The Hartree–Fock weight in triplet CrO₂, from energy moments

CrO₂ lies in the yz plane, with z pointing from Cr along the bisector of its two equal bonds. It has Cr–O = 1.58 Å and ∠OCrO = 130°. Ĥ is the Coulomb Hamiltonian of 8 electrons (32 more are frozen) in 9 orbitals: 9a₁² 3b₁² 6b₂² 4b₁¹ 10a₁¹ of Hartree–Fock (ROHF) in def2-TZVP, and the 4 virtual combinations closest to the MINAO space. Its rounded integrals define a finite-basis problem, not the continuum one. Energies are in mEh, with totals counted from E(ROHF) = −1192.929 Eh. The spin-averaged Fock levels are 9a₁ −473 (95% on O), 3b₁ −467 (95% on O), 6b₂ −453 (99% on O), 4b₁ −216 (96% on Cr), 10a₁ −215 (96% on Cr), 11a₁ 9 (91% on Cr), 2a₂ 121 (70% on Cr), 7b₂ 165 (62% on Cr) and 12a₁ 271 (71% on Cr). Percentages are uncertified weights of orbitals on sets of like atoms and, below, of vectors in excitations i → a of the ROHF determinant (only the largest are listed).

ψ is the lowest of 1900 ³B₁ states (in C₂v), with energy E₀. Bound w = |⟨Φ|ψ⟩|², for the ROHF determinant Φ, from its Lanczos coefficients a_k (diagonal) and b_k, which encode its energy moments, and a sharp floor under the second level. Bounds are rounded outwards. Widths are taken from the printed bounds; other table entries, intermediate steps and diagnostics use unrounded values.

As exceptions, (V/D)², the share of the variance and the share of the slack come from the printed numbers.

The second ³B₁ level (62% 10a₁ → 11a₁), rounded down, is β = 43. A verified Cholesky factorization of Ĥ − β plus a rank-one term proves that only ψ lies below it (this step needs the whole matrix, and is not timed below). So w is Φ's whole weight below 43. These are the heaviest excitations in ψ, each with the norm V and mean energy D of its part of ĤΦ, and the first-order weight (V/D)² (all uncertified):
excitation | coupling V | energy D | (V/D)² | weight in ψ
9a₁ 3b₁ → 2a₂ 7b₂ | 126 | 955 | 0.017 | 0.0089
9a₁ 6b₂ → 7b₂ 12a₁ | 102 | 1043 | 0.0096 | 0.0047
9a₁² → 7b₂² | 81 | 885 | 0.0084 | 0.0043
3b₁ 6b₂ → 2a₂ 12a₁ | 98 | 1013 | 0.0094 | 0.0042
3b₁² → 2a₂² | 73 | 828 | 0.0078 | 0.0036

Their V² make up 75% of the variance, b₁² = 251.65². With a₁ = 0, Cantelli's inequality gives w ≥ 43²/(43² + 251.65²) ≈ 0.028. Next, a₂ = 1348.80, so the Ritz values are 674.4 ∓ √(674.4² + 251.65²) = −45.42 and 1394.22. As E₀ is below the first, averaging (Ĥ − 1394.22)² in Φ gives w ≤ (251.65² + 1394.22²)/1439.64² ≈ 0.969 (Gauss). For the other side, the pivots of the Lanczos matrix minus β start from d₁ = −43, with d₂ = 1348.80 − 43 + 251.65²/43 = 2778.5. Closing the chain with a* = β + b₂²/d₂ = 43 + 462.23²/2778.5 = 119.9 makes β an eigenvalue, with the levels −114.6, 43 and 1540.3 (Gauss–Radau) and the lowest eigenvector (1, −0.4555, 0.8978). No spectrum with these moments has less weight below β (Chebyshev–Markov–Stieltjes), so w ≥ 1/(1 + 0.4555² + 0.8978²) ≈ 0.496.

Repeating this for 10 steps (46 ms to find a_k and b_k), the lowest levels also enclose E₀ (Lehmann, Ritz). The last column uses the uncertified w = 0.95129:
k | a_k | b_k | d_k | a* | E₀ ≥ | E₀ ≤ | w ≥ | w ≤ | width/(1 − w)
1 | 0 | 252 | −43 | −1430 | −1472.8 | 0 | 0.028 | 1 | 20
2 | 1349 | 462 | 2779 | 120 | −114.7 | −45.4 | 0.496 | 0.969 | 9.7
3 | 2636 | 1054 | 2517 | 485 | −58.8 | −48.0 | 0.843 | 0.964 | 2.5
4 | 1603 | 1274 | 1118 | 1494 | −54.8 | −49.0 | 0.886 | 0.961 | 1.5
5 | 3756 | 1636 | 2262 | 1226 | −52.4 | −49.5 | 0.917 | 0.959 | 0.86
6 | 2767 | 1282 | 1541 | 1110 | −51.3 | −49.8 | 0.932 | 0.957 | 0.51
7 | 3218 | 1843 | 2108 | 1655 | −50.78 | −49.99 | 0.940 | 0.955 | 0.31
8 | 3610 | 1794 | 1955 | 1690 | −50.54 | −50.07 | 0.9446 | 0.9541 | 0.20
9 | 4195 | 1610 | 2505 | 1078 | −50.35 | −50.12 | 0.9485 | 0.9535 | 0.10
10 | 2410 | 1455 | 1332 | 1632 | −50.29 | −50.15 | 0.9498 | 0.9531 | 0.068

At k = 3, 89% of the slack is in the lower bound, whose spectrum puts 0.12 at 43. The true second level has 0.0033, and the heaviest excited levels have 0.0033 at 44 (62% 10a₁ → 11a₁), 0.010 at 1330 (9.7% 9a₁ 6b₂ → 7b₂ 12a₁) and 0.0030 at 1357 (21% 9a₁ 3b₁ 6b₂ → 2a₂ 7b₂²), uncertified. Lowering β to −4 or −32 would leave w ≥ 0.612 or 0.176. Knowing E₀ = −50.23 would give Eckart's w ≥ 43/93.23 ≈ 0.461, and Gordon's w ≤ 1/(1 + (50.23/251.65)²) ≈ 0.962, and then [0.912, 0.959] at k = 2, [0.937, 0.955] at k = 3 and [0.9438, 0.9536] at k = 4.

Varying ∠OCrO, with new orbitals each time:
∠OCrO | b₁ | a₂ | b₂ | β | w ≥ (Cantelli) | w at k = 2 | w later | heaviest excitation
120° | 251 | 1325 | 470 | 34 | 0.018 | [0.432, 0.968] | [0.9441, 0.9492] at k = 10 | 0.84% 9a₁ 3b₁ → 2a₂ 7b₂
130° | 252 | 1349 | 462 | 43 | 0.028 | [0.496, 0.969] | [0.9485, 0.9535] at k = 9 | 0.89% 9a₁ 3b₁ → 2a₂ 7b₂
140° | 255 | 1365 | 456 | 55 | 0.044 | [0.565, 0.969] | [0.9528, 0.9559] at k = 9 | 0.95% 9a₁ 3b₁ → 2a₂ 7b₂
160° | 265 | 1384 | 450 | 78 | 0.079 | [0.659, 0.968] | [0.9557, 0.9589] at k = 7 | 1.1% 9a₁ 3b₁ → 2a₂ 7b₂